Weighted clusters for a compass–Heisenberg-type model on a six-coordinated hexagonal net, K = (−1, −1), J = −0.3

Spins 1/2 with Pauli matrices σ = (X, Y, Z) sit on an infinite six-coordinated hexagonal net. Its 3D cell has three sites (A1 to A3), and A1(0,0,1) is A1 shifted by (0,0,1) cells. Each cell's nine bonds form two symmetry classes:
class 1, K₁ = −1: x-bonds A1–A1(0,0,1), A2–A2(0,0,1), A3–A3(0,0,1) (making chains)
class 2, K₂ = −1: y-bonds A1–A2, A1–A2(0,−1,0), A1–A3(0,0,2), A1–A3(1,0,2), A2–A3, A2–A3(1,1,0) (making separate nets)
H = Σ K σᵞᵢσᵞⱼ + J Σ σᵢ·σⱼ counts each bond once, with J = −0.3. Here γ is the bond's own axis. Bound the ground-state energy per site, e.

Bounds are rounded outwards (lower ones down, upper ones up), and a tiny safety margin can shift even round values. Gaps and percentages come from the printed numbers.

Let k₁, k₂ be the means of ⟨σᵞσᵞ⟩ over each class and c₁, c₂ those of ⟨σ·σ⟩ over each class. Then e = −k₁ − 2k₂ − 0.3 c₁ − 0.6 c₂. One bond is diagonal in Bell states, with levels 1.9, 0.7, −1.3, −1.3. Term by term, e ≥ −3 × 1.3 = −3.9000.

Any state bounds e from above. These repeat a unit along the given cell vectors, perhaps with commuting or disjoint gates on top, so that interval arithmetic can evaluate them on the infinite lattice.
optimized unit | repeated by | e ≤
three unentangled spins | (1,0,0) (0,1,0) (0,0,1) | −2.9 + 10⁻⁶
three spins with 9 commuting gates exp(−iθSᶻSᶻ), one a bond, in local axes | (1,0,0) (0,1,0) (0,0,1) | −2.9452
one 15-site cluster | (1,1,−3) (1,0,1) (0,1,1) | −2.9370
one 15-site cluster joined by three 4-site and one 3-site gate | (1,1,−3) (1,0,1) (0,1,1) | −2.9431

For Anderson's cluster bound, spread one cell's total couplings, −3 for k₁, −6 for k₂, −0.9 for c₁ and −1.8 for c₂, over the matching terms in a cluster, to make an operator W. Averaged over its symmetry copies, ⟨W⟩ = 3e in the ground state, so e ≥ λ/3 for its lowest eigenvalue λ. The weights can be tuned, and other terms added with weights that cancel over equivalent places, since neither changes that average. These are five of 38 clusters tried with tuned weights, each the best trade-off of bound and simplicity in its size range, except IV, picked as a weaker contrast:
I, a class-2 bond with four of its ten neighbours: A1, A2, A1(0,0,−1), A2(0,0,1), A1(0,0,1), A2(0,0,−1)
II, a square with four of its 16 neighbours: A1, A2, A2(0,0,1), A1(0,0,1), A1(0,0,−1), A2(0,0,2), A2(0,0,−1), A1(0,0,2)
III, a square with six of its 16 neighbours: A1, A2, A2(0,0,1), A1(0,0,1), A3(0,0,1), A3(0,0,2), A1(0,0,−1), A2(0,0,2), A3, A3(0,0,3)
IV, A1 with its six neighbours and four further sites: A1, A1(0,0,1), A1(0,0,−1), A2, A2(0,−1,0), A3(0,0,2), A3(1,0,2), A2(0,0,1), A3(0,0,1), A2(0,−1,1), A3(1,0,1)
V, a pentagon with eight of its 16 neighbours: A1, A2, A3, A3(0,0,1), A1(0,0,−1), A2(0,0,1), A2(0,0,−1), A1(0,0,−2), A3(0,0,2), A1(0,0,1), A3(0,0,−1), A2(0,−1,0), A2(−1,−1,0)

The table has certified lower bounds on e, with the number of free weights in brackets. The gap is from a row's best bound to the best trial state's energy, relative to that energy's magnitude, 2.9452.
cluster | sites | bonds by class | equal weights | tuned weights | added pair terms | added four-site terms | gap | seconds
I | 6 | 4+3 | −3.0066 | −2.9827 (4) | −2.9801 (8) | −2.9801 (14) | 1.2% | 0.4
II | 8 | 6+4 | −2.9869 | −2.9622 (6) | −2.9619 (21) | not run | 0.57% | 0.6
III | 10 | 7+8 | −2.9669 | −2.9533 (12) | −2.9502 (54) | not run | 0.17% | 4
IV | 11 | 6+10 | −2.9913 | −2.9717 (6) | −2.9559 (24) | not run | 0.36% | 2
V | 13 | 8+11 | −2.9691 | −2.9508 (16) | −2.9497 (83)* | not run | 0.15% | 69
A * marks a search that stopped early. On V, tuned weights close 77% of the gap from −2.9691 and added pair terms 4.6%.

Number the sites of III from 1 to 10. Each row's terms share its weight evenly.
for | terms | equal weight | mean in a ground state of that W | tuned weight
k₁ | 1–4, 2–3 | −6/7 | 0.118 | −0.7
k₁ | 1–7, 3–8 | −6/7 | 0.152 | −0.77
k₁ | 5–6 | −3/7 | 0.119 | −0.77
k₁ | 5–9, 6–10 | −6/7 | 0.153 | −0.76
k₂ | 1–2, 3–4 | −1.5 | 0.974 | −0.35
k₂ | 1–6, 3–5 | −1.5 | 0.963 | −5.09
k₂ | 2–9, 4–10 | −1.5 | 0.980 | 0.06
k₂ | 5–7, 6–8 | −1.5 | 0.969 | −0.62
c₁ | 1–4, 2–3 | −9/35 | 0.993 | 0.16
c₁ | 1–7, 3–8 | −9/35 | 0.996 | 0.51
c₁ | 5–6 | −9/70 | 0.986 | −1.03
c₁ | 5–9, 6–10 | −9/35 | 0.996 | −0.54
c₂ | 1–2, 3–4 | −0.45 | 0.981 | 0.02
c₂ | 1–6, 3–5 | −0.45 | 0.975 | −1.91
c₂ | 2–9, 4–10 | −0.45 | 0.987 | 0.07
c₂ | 5–7, 6–8 | −0.45 | 0.979 | 0.02
Equal weights let k₁ be 0.118 on 1–4 but 0.153 on the equivalent 5–9. Tuning gives these two terms the weights −0.35 and −0.38, and both means become 0.116 in a mixture of the tuned W's lowest states. With these rounded weights, interval Cholesky factorization proves W ≥ −8.8600, so e ≥ −2.9534. The table's −2.9533 comes from a separate certificate, with the weights tuned to seven decimals.

The best lower bound is the table's entry for V with added pair terms, whose certificate isn't printed. So −2.9497 ≤ e ≤ −2.9452, which is 0.0452 to 0.0497 below the unentangled state's −2.9. Diagonalizing 12 sites with periods (1,1,−2) (1,0,1) (0,1,1) gives an uncertified −2.9491.
uncertified mean | optimum of cluster V | best trial state | difference × coefficient in e
k₁ | 0.1038 | 0.0901 | 0.0137
k₂ | 0.9779 | 0.9837 | −0.0116
c₁ | 0.9949 | 0.9918 | 0.0009
c₂ | 0.9853 | 0.9837 | 0.0010
The last column adds up to 0.0040, which differs from cluster V's gap of 0.0045 as its optimum's means are only approximate.

Retuning cluster III, without added terms, at other values of J gives these bounds, beside its uncertified means:
J | e ≥ | k₁ | k₂ | c₁ | c₂
−0.9 | −4.7417 | 0.09 | 0.98 | 1.00 | 1.00
−0.7 | −4.1444 | 0.10 | 0.98 | 1.00 | 0.99
−0.5 | −3.5481 | 0.10 | 0.98 | 1.00 | 0.99
−0.1 | −2.3621 | 0.14 | 0.97 | 0.99 | 0.97
0.1 | −1.9485 | 0.13 | 0.97 | −0.73 | 0.96
0.5 | −1.5001 | 0.00 | 1.00 | −1.00 | 1.00
Used as a trial state at another J, the original ground state has energy e + (c₁ + 2c₂)(J + 0.3), which can't be below that row's bound. Since e ≤ −2.9452, J = −0.1 gives c₁ + 2c₂ ≥ (−2.3621 + 2.9452)/0.2 ≥ 2.915 and J = −0.9 gives c₁ + 2c₂ ≤ (−4.7417 + 2.9452)/(−0.6) ≤ 2.995.